Thermal magnetization of the spin-½ transverse-field Ising ferromagnet on the simple cubic lattice at T = 6

The infinite simple cubic lattice has a site at each integer (x,y,z). Bonds join sites that differ by (1,0,0), (0,1,0) or (0,0,1). Each site has Pauli matrices X, Y, Z, and H is the sum of −XᵢXⱼ over bonds and −3 Zᵢ over sites. Bound ⟨Z₁⟩, where spin 1 is on the site at (0,0,0), in any equilibrium state at temperature T = 6 that has all of H's symmetries.

Bounds are rounded outwards (lower ones down, upper ones up), unless marked "about". Gaps come from the printed numbers.

In equilibrium no local operator a can lower the free energy, which gives the energy–entropy balance ⟨a†[H,a]⟩/T ≥ ⟨a†a⟩ ln(⟨a†a⟩/⟨aa†⟩). The right side is convex, and so at least its tangent (1 + t)⟨a†a⟩ − c⟨aa†⟩ whenever c ≥ eᵗ.

Number the nearby sites 2 = (1,0,0), 3 = (−1,0,0), 4 = (0,1,0), 5 = (0,−1,0), 6 = (0,0,1), 7 = (0,0,−1), 8 = (2,0,0), 9 = (1,1,0), 10 = (1,−1,0), 11 = (1,0,1), 12 = (1,0,−1). Then [H, X₁] = −6iY₁ and [H, Z₁] = 2iY₁X₂ + 2iY₁X₃ + 2iY₁X₄ + 2iY₁X₅ + 2iY₁X₆ + 2iY₁X₇, and so on. Symmetry, with complex conjugation, reduces the averages needed below to m₁ = ⟨Z₁⟩, m₂ = ⟨X₁X₂⟩, m₃ = ⟨Y₁Y₂⟩, m₄ = ⟨Z₁Z₂⟩, m₅ = ⟨X₂X₃⟩, m₆ = ⟨X₂X₄⟩, m₇ = ⟨Z₁X₂X₃⟩ and m₈ = ⟨Z₁X₂X₄⟩. Each inequality is scaled to whole numbers.

For a lower bound:
a = X₁X₂ + Y₁Y₂ + Z₁Z₂ has ⟨a†a⟩ = 3 − 2m₂ − 2m₃ − 2m₄, ⟨aa†⟩ = 3 − 2m₂ − 2m₃ − 2m₄ and ⟨a†[H,a]⟩ = 40m₂ − 8m₅ − 32m₆, and with t = 0, c = 1 gives 5m₂ − m₅ − 4m₆ ≥ 0.
a = X₂ + iY₂ has ⟨a†a⟩ = 2 − 2m₁, ⟨aa†⟩ = 2 + 2m₁ and ⟨a†[H,a]⟩ = −12 + 12m₁ + 12m₂, and with t = −1/4, c = 11/14 gives −27 + 71m₁ + 28m₂ ≥ 0.
a = X₂ + iY₂ + X₁Z₂ has ⟨a†a⟩ = 3 − 2m₁ + 2m₂, ⟨aa†⟩ = 3 + 2m₁ − 2m₂ and ⟨a†[H,a]⟩ = −8 + 16m₁ + 18m₂ − 6m₃ + 4m₅ + 16m₆ − 2m₇ − 8m₈, and with t = 1/2, c = 5/3 gives −5 + 54m₁ − 20m₂ − 6m₃ + 4m₅ + 16m₆ − 2m₇ − 8m₈ ≥ 0.
Stationarity, ⟨[H, X₁Y₂]⟩ = 0, gives m₁ − 3m₂ + 3m₃ + m₇ + 4m₈ = 0.
Added with weights 16, 1, 4, 8, these make −47 + 295m₁ + 4m₂ ≥ 0. As no m exceeds 1 in size, m₁ ≥ 43/295, about 0.146.

For an upper bound:
a = X₂ − iY₂ has ⟨a†a⟩ = 2 + 2m₁, ⟨aa†⟩ = 2 − 2m₁ and ⟨a†[H,a]⟩ = 12 + 12m₁ + 12m₂, and with t = 3/2, c = 9/2 gives 3 − 6m₁ + m₂ ≥ 0.
As no m exceeds 1 in size, m₁ ≤ 2/3.

Imposing this for every a on k connected sites, at 12 equally spaced t up to ±1.375, with stationarity and positive density matrices on k + 1 sites, is a semidefinite program. Gaps are relative to the last interval's midpoint, 0.417.
k | shapes of k sites | unknown averages | m₁ ≥ | m₁ ≤ | gap | time
1 | 1 | 4 | 0.193 | 0.613 | 101% | 0.08 s
2 | 1 | 20 | 0.310 | 0.506 | 47% | 0.2 s
3 | 2 | 164 | 0.336 | 0.497 | 39% | 2 s

At k = 3, the range is [−0.978, 0.978] without the balance inequalities, [0.336, 0.974] with only the negative t, [0.271, 0.497] with only the positive t, and [0.332, 0.503] with four t up to ±1.125. Leaving out stationarity gives [0.324, 0.503]. At other temperatures, with the t spaced to suit, it is [0.118, 0.129] at T = 24, [0.217, 0.259] at T = 12, [0.425, 0.781] at T = 3 and [0.462, 0.954] at T = 3/2.